The scattering length of the screened Coulomb potential of a 1s cloud in the s wave, bounded by its Born series

In the continuum in three dimensions, H = −∇² + g v(r) (ħ = 1, mass ½), with v(r) = (1 + 1/r)e^(−2r). At zero energy and ℓ = 0 the radial function R approaches 1 − a/r. How tightly do N Born terms confine a at g = 3 and g = −1.3, and what changes with ℓ = 1?

Bounds are rounded outwards (lower ones down, upper ones up), as is the limit on the eigenvalues x, but coefficients in formulas go to the nearest. Percentages, except shares of μ, come from the printed numbers.

In the Born series a = m₀g − m₁g² + m₂g³ − …, each order inserts v and the zero-energy Green function 1/max(r, s) once more. Piecewise Taylor polynomials enclose these nested integrals in 0.4 s:

m₀ = ∫ r² v dr = 1/2 = 0.5
m₁ ≈ 0.1953125, m₂ ≈ 0.08638811, m₃ ≈ 0.03907413, m₄ ≈ 0.01776130, m₅ ≈ 0.008082991

These are moments of a positive measure μ on the eigenvalues x of the Birman–Schwinger kernel K = √v (−∇²)⁻¹ √v, and a = ∫ g dμ/(1 + gx). Here Tr K = 3/4 = 0.75 and Tr K² ≈ 0.22440, which exceeds each x², so 0 < x < 1/2.1. For g > −2.1, Jensen's inequality for dμ shows that 0.500000g/(1 + 0.390625g) is below a for repulsion and above it for attraction. For x dμ it gives a ≤ 0.500000g − 0.195313g²/(1 + 0.442307g). For (1 − 2.1x)dμ, whose mean is (m₁ − 2.1m₂)/(m₀ − 2.1m₁) ≈ 0.154685, it gives a ≥ 0.133070g/(1 + 0.154685g) + 0.366930g/(1 + 10g/21). With m₀m₂ − m₁² ≈ 0.0050471, m₀m₃ − m₁m₂ ≈ 0.0026644 and m₁m₃ − m₂² ≈ 0.00016876, the two-point Gauss rule sharpens the first formula to (0.500000g + 0.0686405g²)/(1 + 0.527906g + 0.0334371g²). Decimals are shown rounded, while these formulas, the Born sums and the bounds use unrounded ones. The tables use such rules for N moments, fixing nodes at the ends of the range as needed (Radau, Lobatto), and gaps are relative to a as found by direct integration.

At g = 3 the series diverges, its radius being below m₀/m₁ ≈ 2.560:
N | Born sum | lower | upper | gap
1 | 1.500 | 0.617 | 1.500 | 120%
2 | −0.2578 | 0.690 | 0.777 | 12%
3 | 2.075 | 0.7259 | 0.7446 | 2.5%
4 | −1.090 | 0.73414 | 0.7382 | 0.55%
5 | 3.226 | 0.73442 | 0.734765 | 0.047%
6 | −2.667 | 0.7347078 | 0.734739 | 0.0042%
Direct integration (uncertified) gives 0.7347100, so the upper bound has 86% of the slack at N = 4.

At g = −1.3 the sector has no bound state, since 1.3 < 2.1:
N | Born sum | lower | upper | gap
1 | −0.6500 | −1.71 | −0.65 | 73%
2 | −0.9801 | −1.517 | −1.32 | 14%
3 | −1.170 | −1.469 | −1.426 | 3.0%
4 | −1.281 | −1.4523 | −1.44233 | 0.69%
5 | −1.347 | −1.44384 | −1.442968 | 0.060%
6 | −1.386 | −1.443049 | −1.44300045 | 0.0034%
Direct integration (uncertified) gives −1.44300117, so the four-term sum misses by 11% and the Gauss rule by 0.047%.

With ℓ = 1, R approaches r − a/r²:
m₀ = ∫ r⁴ v dr/3 = 3/8 = 0.375
m₁ ≈ 0.01367188, m₂ ≈ 0.0008841307, m₃ ≈ 0.00006755766
Now Tr K = 1/4 = 0.25 and Tr K² ≈ 0.010417, so 0 < x < 1/9.7. For g > −9.7, 0.304475g/(1 + 0.0210238g) + 0.0705254g/(1 + 10g/97) ≤ a ≤ 0.375000g − 0.0136719g²/(1 + 0.0646678g). At g = 3 that is 1.02082 ≤ a ≤ 1.02195, around the integrated 1.021422, a gap of 0.11% instead of 2.5%. The Gauss rule (0.375000g + 0.0206740g²)/(1 + 0.0915889g + 0.000981498g²) gives a ≥ 1.021397. Numerically, the largest x is 1/11.68 instead of 1/2.197, and its share of μ 26% instead of 83%.